Two fermions and an impurity in a one-dimensional trap

Two identical fermions A of mass 1 and an atom B of mass 3 move on a continuous line, each in a harmonic trap with ħ = ω = 1. Pairs repel by gδ(x − x′), with g(AB) = 3. E is the second level of odd parity of the internal motion, without the centre of mass's ½.

Bounds are rounded outwards (lower ones down, upper ones up). Gaps come from the printed numbers.

In mass-scaled coordinates this is a plane oscillator, where a pair of reduced mass μ makes a δ line of strength γ = g√μ: 3√(3/4) = 2.5981 for AB. Each ordering fills a wedge of angle φ, with cos²φ = (1/2) × (3/4)/1² = 3/8 (52.24°) for AAB and cos²φ = (3/4) × (3/4)/3² = 1/16 (75.52°) for ABA. Free levels are 2, 4, 4, 6, 6, 6, 8, 8, …, and hard cores on all three pairs give 1 + 180°/52.24° in AAB, so 4 ≤ E ≤ 4.446.

In the free states with (2, 1) and (0, 3) quanta along and across AA, √π V = 2 × 2.5981 × [[0.2686, 0.2283], [0.2283, 0.3760]] ≈ [[1.396, 1.186], [1.186, 1.954]], with eigenvalues 0.457 and 2.893, so first order estimates 4 + 0.457/√π = 4.258.

Weinstein weakens each line by letting it act on only n Hermite modes. With G their free resolvent, each negative eigenvalue of 1/γ + G(ε) is a level lifted above ε. One mode for each line lifts this level by less than 0.01.

Rayleigh–Ritz with polynomials in each wedge's polar coordinates gives upper bounds. Gaps are relative to the shift from 4, about 0.191.
n | trial functions | lower | upper | gap | time
1 | hard cores | 4.00 | 4.45 | 236% | 40 ms
2 | 12 | 4.19 | 4.35 | 84% | 50 ms
4 | 40 | 4.191084 | 4.191128 | 0.023% | 50 ms
8 | 84 | 4.1911068 | 4.1911090 | 0.0012% | 60 ms
16 | 180 | 4.19110861 | 4.19110885 | 0.00013% | 90 ms
So 4.19110861 ≤ E ≤ 4.19110885.

The same methods enclose the other low levels of this symmetry.
level | free | bounds (lower at n = 8) | all cores hard
lowest | 2 | [2.893192, 2.893211] | 1 + 180°/75.52° ≈ 3.383 in ABA
third | 4 | [4.822246, 4.822307] | 3 + 180°/75.52° ≈ 5.383 in ABA
fourth | 6 | [6.169663, 6.169672] | 3 + 180°/52.24° ≈ 6.446 in AAB
fifth | 6 | [6.76609, 6.76623] | 5 + 180°/75.52° ≈ 7.383 in ABA
sixth | 6 | [7.009441, 7.009443] | 1 + 360°/52.24° ≈ 7.891 in AAB

Scaling all couplings:
g(AB) | lower at n = 16 | upper
0.3 | 4.0251909 | 4.0251910
1.5 | 4.1128388 | 4.1128390
6 | 4.2787942 | 4.2787947
30 | 4.4037863 | 4.4037869